A parabolic quantum dot with Dresselhaus coupling and an exchange field

An electron in the continuum plane has H = ½π² + ½r² + (1/3)(σ_xπ_x − σ_yπ_y) + ½σ_z, with π = p, Pauli matrices σ and ħ = m = e = 1. Enclose E, the second level with J = L_z − σ_z/2 = −5/2.

Bounds, including intermediate ones, are rounded outwards (lower ones down, upper ones up). Relative gaps come from the printed numbers.

With n₊ and n₋ circular quanta, L_z = n₊ − n₋ and the energy is 1 + n₊ + n₋ + ½σ_z. The coupling raises n₊ while turning ↓ to ↑, with the squared element (1/9)(n₊ + 1), and raises n₋ while turning ↑ to ↓, with (1/9)(n₋ + 1). The sector is a chain with energies aᵢ and bonds bᵢ from i to i + 1:
i | n₊, n₋, spin | aᵢ | bᵢ²
0 | 0, 2, ↑ | 3.5 | 1/3
1 | 0, 3, ↓ | 3.5 | 1/9
2 | 1, 3, ↑ | 5.5 | 4/9
3 | 1, 4, ↓ | 5.5 | 2/9
4 | 2, 4, ↑ | 7.5 | 5/9
5 | 2, 5, ↓ | 7.5 | 1/3
6 | 3, 5, ↑ | 9.5 | 2/3
7 | 3, 6, ↓ | 9.5 | 4/9

Cutting the chain gives upper bounds. For lower bounds, Cauchy–Schwarz trades each bond b of the tail for shifts −w and −b²/w of its two sites. If the tail then stays above ε, there are at most as many levels below ε as negative pivots dᵢ = aᵢ − ε − bᵢ²/dᵢ₊₁.

Keep 3 sites, with w alternating between 0.32 and 0.071 from b₂ on. Site 3 becomes 5.5 − 0.071 − (4/9)/0.32 ≥ 4.0401, and site 4 becomes 7.5 − 0.32 − (2/9)/0.071 ≥ 4.0501. Every two sites these rise by 1.7 and 0.44. At ε = 4.0310:
  d₂ = 1.469 − 0.32 ≈ 1.149
  d₁ = −0.531 − (1/9)/1.149 ≈ −0.6277024
  d₀ = −0.531 + (1/3)/0.6277024 ≈ 0.000037
With one negative pivot, E ≥ 4.0310. The plain cut at ε = 4.0406 has
  d₂ = 1.4594
  d₁ = −0.5406 − (1/9)/1.4594 ≈ −0.616735
  d₀ = −0.5406 + (1/3)/0.616735 ≈ −0.00012
With two negative pivots, E ≤ 4.0406.

Keep 6 sites, with w alternating between 0.063 and 0.13 from b₅ on. Site 6 becomes 9.5 − 0.13 − (1/3)/0.063 ≥ 4.07899470, and site 7 becomes 9.5 − 0.063 − (2/3)/0.13 ≥ 4.30879487. Every two sites these rise by 0.24 and 1.1. At ε = 4.03112734:
  d₅ = 3.46887266 − 0.063 ≈ 3.40587266
  d₄ = 3.46887266 − (5/9)/3.40587266 ≈ 3.305755711
  d₃ = 1.46887266 − (2/9)/3.305755711 ≈ 1.4016498397
  d₂ = 1.46887266 − (4/9)/1.4016498397 ≈ 1.1517860155
  d₁ = −0.53112734 − (1/9)/1.1517860155 ≈ −0.62759587636
  d₀ = −0.53112734 + (1/3)/0.62759587636 ≈ 0.0000000079
With one negative pivot, E ≥ 4.03112734. The plain cut at ε = 4.03112785 has
  d₅ = 3.46887215
  d₄ = 3.46887215 − (5/9)/3.4688722 ≈ 3.30871763
  d₃ = 1.46887215 − (2/9)/3.30871763 ≈ 1.401709507
  d₂ = 1.46887215 − (4/9)/1.401709507 ≈ 1.151799003
  d₁ = −0.53112785 − (1/9)/1.151799003 ≈ −0.6275952986
  d₀ = −0.53112785 + (1/3)/0.6275952986 ≈ −0.000000013
With two negative pivots, E ≤ 4.03112785.

In exact arithmetic, with gaps relative to the oscillator energy 1:
sites | first w | lower | upper | relative gap | seconds
2 | 0.098 | 4.030 | 4.078 | 0.048 | 0.04
3 | 0.32 | 4.0310 | 4.0406 | 0.0096 | 0.04
4 | 0.068 | 4.03112 | 4.03166 | 5.4e-4 | 0.04
5 | 0.17 | 4.031126 | 4.031154 | 2.8e-5 | 0.04
6 | 0.063 | 4.03112734 | 4.03112785 | 5.1e-7 | 0.04
8 | 0.061 | 4.03112734925 | 4.03112734939 | 1.4e-10 | 0.04

The eigenstate's weights on sites 0 to 5 are about 0.51718, 0.43769, 0.03666, 0.00829, 1.7e-4 and 8.1e-6 (uncertified). They give ⟨σ_z⟩ ≈ 0.108.

The lowest level at six values of J:
J | without the coupling | lower | upper
3/2 | 1.5 | 1.39177 | 1.39178
1/2 | 0.5 | 0.44444 | 0.44445
−1/2 | 1.5 | 1.14120 | 1.14121
−3/2 | 2.5 | 2.00445 | 2.00446
−5/2 | 3.5 | 2.89930 | 2.89931
−7/2 | 4.5 | 3.81054 | 3.81055
Of these, J = 1/2 is the lowest. Any other J has n₊ ≥ 2 or n₋ ≥ 4, so its quanta carry at least 2. Completing squares with a share 0.25 of that energy absorbs the coupling, and leaves at least 1 + 0.75·2 + min(−0.5 − (1/9)/0.25, 0.5 − (1/9)/0.25) ≥ 1.555, so J = 1/2 is the ground state.